15 particles with the Coulomb repulsion 1/r in a periodic 2D cell

15 identical classical particles lie in a periodic cell of area 15, which is a 60° rhombus. They and their images interact by v(r) = 1/r, in a uniform neutralizing background. Enclose e₀, the least value of the energy per particle e.

Bounds, including those on the frustration, are rounded outwards (lower ones down, upper ones up) after allowing for numerical error, which can move even a round value. Gaps come from the printed bounds.

The edges are 4.162, 4.162, and the wave exp(2πik·x) with indices (n₁ n₂) has k² = q/12.99, where q = n₁² + n₂² − n₁n₂. Take Ewald's split v = s + w with s = erfc(√π r)/r, and let a hat denote the Fourier transform. Then e = b + ½ Σ s(r) + ½ Σ m ŵ(k). The first sum is over a particle's partners and images, averaged over particles, and the second over k ≠ 0, with m = |Σ exp(2πik·x)|²/225. The constant is b = [−ŝ(0) − w(0)]/2 = −2. Both sums are nonnegative, so e₀ ≥ −2.0001.

A Bravais lattice fits if its reciprocal basis has integer indices with determinant ±15. The best found are:
basis | q | first three r (partners) | ½ Σ s | ½ Σ m ŵ | e, at most
(1 4) (4 1) | 13, 13 | 1 (4), 1.387 (2), 1.442 (2) | 0.02488 | 0.02488 | −1.95024
(3 0) (1 5) | 9, 21 | 0.832 (2), 1.271 (4), 1.665 (2) | 0.0467 | 0.0467 | −1.9066
(3 3) (2 −3) | 9, 19 | 0.832 (2), 1.209 (2), 1.387 (2) | 0.04685 | 0.04685 | −1.9063
(1 3) (5 0) | 7, 25 | 0.734 (2), 1.387 (2), 1.442 (2) | 0.0903 | 0.0903 | −1.819
The best of 304 numerical descents is lower by 0.00044. A particle's nearest partners average 0.8 at 0.95, 1.6 at 0.99–1.00, 0.8 at 1.06, 1.2 at 1.13–1.14, 0.4 at 1.18 and 0.4 at 1.20, and its verified energy gives e₀ ≤ −1.95068.

Following Delsarte and Yudin, move a function g(x) = Σ g_k cos(2πk·x)/15 from the first sum to the second. Both stay nonnegative if g lies below s summed over images and g_k ≥ −ŵ(k), and the bound rises by [g₀ − g(0)]/2. Linear programs find g, and Taylor bounds on boxes prove the inequality. Gaps are relative to the 0.0493 between b and the upper bound. Unused waves have g_k = 0, so their ½ Σ m ŵ is dropped, which is listed for the best trial on the same scale. The relaxed (dual) optimum can give an unused wave an impossible m ≤ −0.002, and the first with k² < 5.5 is named.
q up to | waves | lower bound | gap | dropped | violated | seconds
4 | 18 | −1.9883 | 76% | 48% | m(3 2) = −0.21 | 0.1
7 | 30 | −1.9842 | 68% | 45% | m(3 3) = −0.31 | 0.2
13 | 54 | −1.9724 | 44% | 13% | m(5 4) = −0.075 | 0.1
28 | 108 | −1.95935 | 18% | under 0.1% | m(6 5) = −0.084 | 0.07
43 | 162 | −1.95880 | 16% | under 0.1% | m(9 5) = −0.055 | 0.2
64 | 240 | −1.95872 | 16% | under 0.1% | m(9 7) = −0.025 | 0.2
So −1.95872 ≤ e₀ ≤ −1.95068.

Some waves of the best certificate, with m averaged over those related by symmetry (uncertified; 0 means zero within the solvers' tolerance):
indices | number | q | k | ŵ | ŵ + g_k | m, relaxed | m, trial
(1 1) | 6 | 1 | 0.277 | 1.75 | 1.75 | 0 | 5×10⁻⁵
(2 1) | 6 | 3 | 0.481 | 0.475 | 0.451 | 0 | 0.00051
(2 2) | 6 | 4 | 0.555 | 0.296 | 0.268 | 0 | 0.00064
(3 2) | 12 | 7 | 0.734 | 0.0896 | 0.0606 | 0 | 0.0028
(3 3) | 6 | 9 | 0.832 | 0.0444 | 0.0165 | 0 | 0.0038
(4 2) | 6 | 12 | 0.961 | 0.0166 | 0 | 0.023 | 0.063
(4 3) | 12 | 13 | 1.000 | 0.0122 | 0 | 0.12 | 0.17
(4 4) | 6 | 16 | 1.110 | 0.00487 | 0 | 0.73 | 0.38
(5 3) | 12 | 19 | 1.209 | 0.00201 | 0 | 0.0023 | 0.052
(5 4) | 12 | 21 | 1.271 | 0.00113 | 0.0010 | 0 | 0.038
Over all waves, and from unrounded values, the trial's ½ Σ (ŵ + g_k) m is 46% of the gap, with 13% from (3 2), and its pairs' s − g is the rest.

The infinite triangular crystal has e = −1.960516. This cell provably frustrates it, by between 0.0017 and 0.0099 per particle.